Ground-state bootstrap of a Kerr oscillator with three-photon driving

A bosonic mode a has, with no cut-off on the number of quanta,
  H = a†²a² − 0.25(a†³ + a³) − 0.1(a†³a + a†a³).
Bound its lowest eigenvalue E₀ on both sides.

Bounds, including derived ones, are rounded outwards (lower ones down, upper ones up). Widths and growth factors come from the printed numbers, and keep two significant digits.

Means are taken in a ground state, averaged over complex conjugation, so they are real. The equation of motion is
  [a, H] = −0.3a†²a + 2a†a² − 0.1a³ − 0.75a†²
For y(m, n) = ⟨a†ᵐaⁿ⟩, stationarity is the recursion
  −0.1(m − 3n) y(m + 2, n) + 2(m − n) y(m + 1, n + 1) − 0.1(3m − n) y(m, n + 2) + 0.75n y(m + 2, n − 1) − 0.75m y(m − 1, n + 2) + 0.3n(n − 1) y(m + 1, n − 1) + (m − n)(m + n − 1) y(m, n) − 0.3m(m − 1) y(m − 1, n + 1) + 0.75n(n − 1) y(m + 1, n − 2) − 0.75m(m − 1) y(m − 2, n + 1) + 0.1n(n − 2)(n − 1) y(m, n − 2) − 0.1m(m − 2)(m − 1) y(m − 2, n) + 0.25n(n − 2)(n − 1) y(m, n − 3) − 0.25m(m − 2)(m − 1) y(m − 3, n) = 0
Some of its first cases, as ⟨[O, H]⟩ = 0, are
  O = a: −0.1⟨a³⟩ + 1.7⟨a†a²⟩ − 0.75⟨a²⟩ = 0
  O = a²: −0.2⟨a⁴⟩ + 4⟨a†a³⟩ − 0.6⟨a†²a²⟩ − 1.5⟨a†a²⟩ + 2⟨a²⟩ − 0.6⟨a†a⟩ − 1.5⟨a⟩ = 0
  O = a†a²: 0.1⟨a†a⁴⟩ + 1.5⟨a†²a³⟩ + 0.75⟨a⁴⟩ − 1.5⟨a†a³⟩ + 1.4⟨a†a²⟩ − 1.5⟨a²⟩ = 0
  O = a³: −0.3⟨a⁵⟩ + 6⟨a†a⁴⟩ − 0.9⟨a†²a³⟩ − 2.25⟨a†²a²⟩ + 6⟨a³⟩ − 1.8⟨a†a²⟩ − 4.5⟨a†a⟩ − 0.6⟨a⟩ − 1.5 = 0
No operator lowers the ground energy, so ⟨O†[H, O]⟩ ≥ 0:
  O = a: 0.4⟨a†a³⟩ − 2⟨a†²a²⟩ + 0.75⟨a³⟩ ≥ 0
  O = a†: −0.4⟨a†a³⟩ + 2⟨a†²a²⟩ − 0.75⟨a³⟩ − 0.6⟨a²⟩ + 4⟨a†a⟩ ≥ 0
  O = a†a: 0.4⟨a†a³⟩ + 2.25⟨a³⟩ ≥ 0
  O = a²: 0.8⟨a†²a⁴⟩ − 4⟨a†³a³⟩ + 1.5⟨a†a⁴⟩ + 0.6⟨a†a³⟩ − 2⟨a†²a²⟩ + 1.5⟨a³⟩ ≥ 0
  O = a†²: −0.8⟨a†²a⁴⟩ + 4⟨a†³a³⟩ − 1.5⟨a†a⁴⟩ − 4.6⟨a†a³⟩ + 26⟨a†²a²⟩ − 4.5⟨a³⟩ − 4.8⟨a²⟩ + 32⟨a†a⟩ + 4 ≥ 0

For a short certificate, H equals −0.17 + v†Gv, where the positive pivots of G's Gaussian elimination show that it is a sum of squares:
  v = (a², a†a, a, a†, 1), G = [0.92233, −0.1, −0.05373, −0.25, −0.0123; −0.1, 0.07767, 0.03222, 0.02151, −0.08002; −0.05373, 0.03222, 0.01395, 0.0123, −0.03159; −0.25, 0.02151, 0.0123, 0.06842, 0.01008; −0.0123, −0.08002, −0.03159, 0.01008, 0.10158], pivots ≈ 0.92, 0.067, 4.0×10⁻⁴, 1.8×10⁻⁴, 0.0023
So E₀ ≥ −0.17.

By themselves, squares O†O with O above degree 2 add nothing, since their leading terms can't cancel. They count in the rows that impose both ⟨O†O⟩ ≥ 0 and ⟨O†[H, O]⟩ ≥ 0. The table has the least and greatest ⟨H⟩ that the constraints allow, for all O up to a degree, from exactly checked semidefinite duals. The width between them is relative to 0.141, the best upper bound's gain over the best coherent state, whose energy is about −0.013.

constraints | free moments | lower | upper | width | seconds
squares only | 8 | −0.1619 | none | — | 0.01
both, degree 2 | 9 | −0.1619 | −0.047 | 0.81 | 0.03
both, degree 3 | 12 | −0.15445 | −0.056 | 0.70 | 0.06
both, degree 4 | 15 | −0.154282846 | −0.057 | 0.69 | 0.1
both, degree 5 | 18 | −0.154282839 | −0.154264 | 1.3×10⁻⁴ | 0.2
both, degree 6 | 21 | −0.154282839 | −0.154282838 | 7.1×10⁻⁹ | 0.6

A trial state with 70 oscillator states gives E₀ ≤ −0.154282838. With constraints left out at degree 5, and a looser tolerance that alone can cost up to 2×10⁻⁹, each bound's distance from the opposite end of the best interval, [−0.154282839, −0.154282838], grows by the factor in brackets:

restriction | lower | upper
O above degree 2 only annihilates | −0.1618 (×7.5×10⁶) | −0.049 (×5600)
O above degree 2 has at most one creation operator | −0.154327 (×44000) | −0.056 (×5200)
⟨O†[H, O]⟩ ≥ 0 only to degree 4, stationarity kept | −0.154282840 (×2.0) | −0.15402 (×14)
⟨O†O⟩ only to degree 4 | −0.154282841 (×3.0) | −0.134 (×1100)

With ⟨H⟩ at most the trial state's energy, the constraints bound other means, beside uncertified values.

mean of | certified at degree 5 | an optimum with squares only
a†a | [0.95401, 0.95402] | 1.06
a†²a² | [0.18211, 0.18213] | 0.21
a† + a | [0.74461, 0.74462] | 0.75
a†² + a² | [0.45324, 0.45325] | 0.47

The best coherent state, rounded to a = 0.5, gives E₀ ≤ −0.012. On the Fock states |0⟩, |1⟩, |2⟩, |3⟩, |4⟩,
  H = [0, 0, 0, −0.25√6, 0; 0, 0, 0, −0.1√6, −0.5√6; 0, 0, 2, 0, −0.4√3; −0.25√6, −0.1√6, 0, 6, 0; 0, −0.5√6, −0.4√3, 0, 12],
and the vector (0.3, 1, 0.03, 0.07, 0.1) gives E₀ ≤ −0.142. The ratio ⟨a†²a²⟩/⟨a†a⟩² is in [0.2000, 0.2002], so the number distribution is narrower than Poisson's.